Testing the textbook uncertainty estimate for a Coulomb-plus-quadratic potential in three dimensions

(a) A particle in three dimensions has H = −∇² + V with V = 9r² − 4/r (ħ²/2m = 1). E₀ is its lowest energy with angular momentum ℓ = 1. The kinetic energy here is at least (25/4)/⟨r²⟩. Let C be the minimum over s > 0 of F = 25/(4s²) + V(s). Prove or refute the claim E₀ ≥ C.
(b) As in (a), with V = 9r² − 6/r.
(c) As in (a), with V = 9r² − 10/r.

Bounds, including those on C, are rounded outwards (lower ones down, upper ones up). Gaps and percentages come from the rounded numbers as printed.

(a) Writing ψ = rYf(r), with Y a spherical harmonic, makes f a radial function in 5 dimensions, with ∇²f = f″ + 4f′/r and weight r⁴.

Jensen's inequality would settle it if V were convex in r², but −4/r is concave in it. Here F = 9s² − 4/s + 25/(4s²), and
  s²(F − 52/5) = 9s⁴ − 52s²/5 − 4s + 25/4 = 9(s² − 7/10)² + (11/5)(s − 10/11)² + 6/275 ≥ 0
while F(4/5) = 144/25 − 5 + 625/64 = 16841/1600 < 10.53. So C is at most that, and at least 52/5 = 10.4.

The state f = e^(−a²r²/2) has ⟨rⁿ⁺²⟩/⟨rⁿ⟩ = (n + 5)/(2a²) and ⟨r⟩ = 8/(3√π·a), and kinetic energy 5a²/2. So ⟨H⟩ = 5a²/2 + 45/(2a²) − 16a/(3√π), which has a minimum near a = 1.90, and a = 2 gives E₀ ≤ 10 + 45/8 − 32/(3√π) = 125/8 − 32/(3√π) < 9.61. That is less than C, so the claim is false.

A valid lower bound. For real W(r), integrating ‖f′ + Wf‖² by parts gives H = A†A + U, with A = d/dr + W and U = V + div W − W², where div W = W′ + 4W/r (it is enough to treat f that vanish near r = 0). As A†A ≥ 0, E₀ ≥ inf U, and a number lies under U if the difference can be written with no negative term. With W = br + a, U = (9 − b²)r² − 2abr + 5b − a² + (4a − 4)/r, and inf U is largest near a = 1.00 and b = 2.45. For W = 5r/2 + 1,
  div W = 25/2 + 4/r and W² = 25r²/4 + 5r + 1
  U = 11r²/4 − 5r + 23/2
  U − 203/22 = 11r²/4 − 5r + 25/11 = (11/4)(r − 10/11)² ≥ 0
so E₀ ≥ 203/22 > 9.22.

So 9.22 ≤ E₀ ≤ 9.61, a gap of 4.3% of the kinetic energy (9.14). Numerically (uncertified) E₀ ≈ 9.474. On the same scale the lower bound misses it by 2.8%, and the upper by 1.5%. C ≈ 10.446 lies above the numerical E₀ by 11% of that scale.

(b) Jensen's inequality would settle it if V were convex in r², but −6/r is concave in it. Here F = 9s² − 6/s + 25/(4s²), and
  s²(F − 8) = 9s⁴ − 8s² − 6s + 25/4 = 9(s² − 2/3)² + 4(s − 3/4)² ≥ 0
while F(4/5) = 144/25 − 15/2 + 625/64 = 12841/1600 < 8.026. So C is at most that, and at least 8.

The state f = e^(−a²r²/2) has ⟨rⁿ⁺²⟩/⟨rⁿ⟩ = (n + 5)/(2a²) and ⟨r⟩ = 8/(3√π·a), and kinetic energy 5a²/2. So ⟨H⟩ = 5a²/2 + 45/(2a²) − 8a/√π, which has a minimum near a = 2.01, and a = 2 gives E₀ ≤ 10 + 45/8 − 16/√π = 125/8 − 16/√π < 6.598. That is less than C, so the claim is false.

A valid lower bound. With W = kr + b + a/r, U = (9 − k²)r² − 2bkr − 2ak − b² + 5k + (−2ab + 4b − 6)/r + (3a − a²)/r², and inf U is largest near a = 0.0824, b = 1.08 and k = 2.60. For W = 13r/5 + 43/40 + 7/(80r),
  div W = 13 + 43/(10r) + 21/(80r²) and W² = 169r²/25 + 559r/100 + 2577/1600 + 301/(1600r) + 49/(6400r²)
  U = 56r²/25 − 559r/100 + 18223/1600 − 3021/(1600r) + 1631/(6400r²)
  r²(U − 319/50) = 56r⁴/25 − 559r³/100 + 1603r²/320 − 3021r/1600 + 1631/6400 = (56/25)(r² − 559r/448 + 1/3)² + (289/11200)(r − 49/102)² + 733r²/268800 ≥ 0
so E₀ ≥ 319/50 = 6.38.

So 6.380 ≤ E₀ ≤ 6.598, a gap of 2.1% of the kinetic energy (10.3). Numerically (uncertified) E₀ ≈ 6.4400. On the same scale the lower bound misses it by 0.58%, and the upper by 1.5%. C ≈ 8.0232 lies above the numerical E₀ by 15% of that scale.

(c) Jensen's inequality would settle it if V were convex in r², but −10/r is concave in it. Here F = 9s² − 10/s + 25/(4s²), and
  s²(F − 11/4) = 9s⁴ − 11s²/4 − 10s + 25/4 = 9(s² − 1/2)² + (25/4)(s − 4/5)² ≥ 0
while F(3/4) = 81/16 − 40/3 + 100/9 = 409/144 < 2.85. So C is at most that, and at least 11/4 = 2.75.

The state f = e^(−ar) has ⟨rⁿ⁺¹⟩/⟨rⁿ⟩ = (n + 5)/(2a), and kinetic energy a². So ⟨H⟩ = a² + 135/(2a²) − 5a, which has a minimum near a = 3.76, and a = 4 gives E₀ ≤ 16 + 135/32 − 20 = 7/32 < 0.22. That is less than C, so the claim is false.

A valid lower bound. With W = kr + b + a/r, U = (9 − k²)r² − 2bkr − 2ak − b² + 5k + (−2ab + 4b − 10)/r + (3a − a²)/r², and inf U is largest near a = 0.0805, b = 2.04 and k = 2.21. For W = 9r/4 + 2 + 3/(32r),
  div W = 45/4 + 8/r + 9/(32r²) and W² = 81r²/16 + 9r + 283/64 + 3/(8r) + 9/(1024r²)
  U = 63r²/16 − 9r + 437/64 − 19/(8r) + 279/(1024r²)
  r²(U + 5/12) = 63r⁴/16 − 9r³ + 1391r²/192 − 19r/8 + 279/1024 = (r − 5/6)²[(63/16)(r − 13/42)² + 43/26432] + (1369/19824)(r − 109/296)² ≥ 0
so E₀ ≥ −5/12 > −0.42.

So −0.42 ≤ E₀ ≤ 0.22, a gap of 4.7% of the kinetic energy (13.5). Numerically (uncertified) E₀ ≈ −0.309. On the same scale the lower bound misses it by 0.82%, and the upper by 3.9%. C ≈ 2.825 lies above the numerical E₀ by 23% of that scale.